Exactly solvable pieces for the spin-1 Heisenberg model on a six-coordinated tetragonal net, J = (1, 1, 3/4)

Spins 1 sit on an infinite six-coordinated tetragonal net. Its 3D cell has four sites (A1 to A4), and A3(1,0,0) is A3 shifted by (1,0,0) cells. Each cell's twelve bonds form three symmetry classes:
class 1, J₁ = 1: A1–A3(1,0,0), A1–A3(1,0,−1), A2–A4(0,1,0), A2–A4(0,1,1) (making chains)
class 2, J₂ = 1: A1–A2(0,0,−1), A1–A4(0,0,1), A2–A3(0,0,−1), A3–A4(0,0,−1) (making chains)
class 3, J₃ = 3/4: A1–A2, A1–A4, A2–A3, A3–A4 (making squares)
H = Σ J Sᵢ·Sⱼ counts each bond once, with ħ = 1. Bound the ground-state energy per site, e.

Decimal bounds are rounded outwards (lower ones down, upper ones up). Gaps and percentages come from the printed numbers.

Let cₖ be the mean of ⟨S·S⟩ over class k. The classes have 1, 1 and 1 bonds per site, so e = c₁ + c₂ + (3/4)c₃. An operator inequality on a small piece, averaged over its symmetry copies, constrains c₁, c₂ and c₃ in any state. Minimizing e under such constraints gives a lower bound. A piece's sites are numbered as listed, and a sum of spins shares its letter with its quantum number.

Single bonds allow −2 ≤ c₁, c₂, c₃ ≤ 1, so e ≥ −11/2, with the optimum c = (−2, −2, −2).

Stars.
(a) On the four-arm star {A1, A2(0,0,−1), A3(1,0,0), A4(0,0,1), A3(1,0,−1)}, K = S₂+S₃+S₄+S₅ and T = S₁+K give S₁·K = (1/2)T(T+1) − (1/2)K(K+1) − 1, with minimum −5 at (K, T) = (4, 3) (next −4 at (3, 2), then −3 at (2, 1)). Its bonds 1–3, 1–5 (class 1) and 1–2, 1–4 (class 2) give 2c₁ + 2c₂ ≥ −5, which the last optimum's −8 violates.
(b) On the six-arm star {A1, A2, A4, A2(0,0,−1), A3(1,0,0), A4(0,0,1), A3(1,0,−1)}, K = S₂+…+S₇ and T = S₁+K give S₁·K = (1/2)T(T+1) − (1/2)K(K+1) − 1, with minimum −7 at (K, T) = (6, 5) (next −6 at (5, 4), then −5 at (4, 3)). Its bonds 1–5, 1–7 (class 1), 1–4, 1–6 (class 2) and 1–2, 1–3 (class 3) give 2c₁ + 2c₂ + 2c₃ ≥ −7, which the last optimum's −12 violates.
By (a) and (b), e = (1/8)(2c₁ + 2c₂) + (3/8)(2c₁ + 2c₂ + 2c₃) ≥ −5/8 − 21/8 = −13/4, now at c = (−3/2, −1, −1).

Complete multipartite pieces.
(c) On the square {A1, A1(0,0,1), A2, A3(1,0,0)} (opposite corners first), K = S₁+S₂, L = S₃+S₄ and T = K+L give K·L = (1/2)T(T+1) − (1/2)L(L+1) − (1/2)K(K+1), with minimum −6 at (K, L, T) = (2, 2, 0) (next −5 at (2, 2, 1)). Its bonds 1–4, 2–4 (class 1), 2–3 (class 2) and 1–3 (class 3) give 2c₁ + c₂ + c₃ ≥ −6, which the last optimum's −5 satisfies.
They gain nothing, as c = (−3/2, −1, −1) still satisfies all 4 inequalities kept for these pieces. The others aren't listed here.

Trial states give upper bounds.
Put A2 and A4 down and A1 and A3 up, reversing with each step along the first or second axis. Then 4 of 4, 4 of 4 and 4 of 4 bonds are antiparallel, so c = (−1, −1, −1) and e ≤ −11/4 = −2.75.
On each antiparallel bond, with i up and j down, now apply exp(−2iθ SˣᵢSʸⱼ), and write s = sin θ, u = cos θ. These gates commute, and a partner of spin S shortens a site's mean spin by u^(2S). Summing 2S over a site's partners gives m = 12. With g = uᵐ⁻¹, a gated bond's ⟨S·S⟩ is multiplied by gᵢgⱼ + s(gᵢ + gⱼ):
  c₁ = −u²² − 2su¹¹
  c₂ = −u²² − 2su¹¹
  c₃ = −u²² − 2su¹¹
At s = 0.09, c ≈ (−1.08655, −1.08655, −1.08655) and e ≤ −2.9880.

Each row keeps the pieces above it, except in the last column. Gaps run from the exact fractions above to the −2.9880 of the gated state, relative to its magnitude.
pieces added | inequalities kept for these pieces (the strongest for each left side) | e ≥ | gap | e ≥ from these and single bonds
single bonds | 6 | −5.5000 | 84% | −5.5000
stars | 16 | −3.2500 | 8.8% | −3.2500
complete multipartite pieces | 4 | −3.2500 | 8.8% | −4.0000
The last column also rests on:
  2c₁ + 2c₂ + 2c₃ ≥ −8, from equal weights on the complete bipartite graph of 2 + 3 sites {A1, A1(0,0,1), A2, A3(1,0,0), A4(0,0,1)}
  for complete multipartite pieces, e = (1/4)c₂ + (1/4)(2c₁ + c₂ + c₃) + (1/4)(2c₁ + 2c₂ + 2c₃) ≥ −1/2 − 3/2 − 2 = −4
Of the inequalities kept in all rows together, 16 aren't printed above, as no bound in the table needs them.

So −3.2500 ≤ e ≤ −2.9880. The gated state leaves slack 0.6538 in (a) and 0.4807 in (b). Multiplied by 1/8 and 3/8, that is 31% and 69% of the gap of 0.2620. With e ≤ −2.9880, single bonds and the lettered inequalities force c₁ ≤ 0.512; c₂ ≤ 0.512; c₃ ≤ −0.650.

Varying J₂ alone also uses:
  2c₁ + c₃ ≥ −4, from equal weights on the three-arm star {A1, A2, A3(1,0,0), A3(1,0,−1)}
  c₁ + 2c₂ ≥ −4, from equal weights on the three-arm star {A1, A2(0,0,−1), A3(1,0,0), A4(0,0,1)}
  2c₂ + 2c₃ ≥ −5, from equal weights on the four-arm star {A1, A2, A4, A2(0,0,−1), A4(0,0,1)}
  2c₁ + 2c₃ ≥ −5, from equal weights on the four-arm star {A1, A2, A4, A3(1,0,0), A3(1,0,−1)}
The bound is then a broken line:
J₂ | optimal c | e ≥
0 to 1 | (−3/2, −1, −1) | −9/4 − J₂
1 to 2 | (−1, −3/2, −1) | −7/4 − (3/2)J₂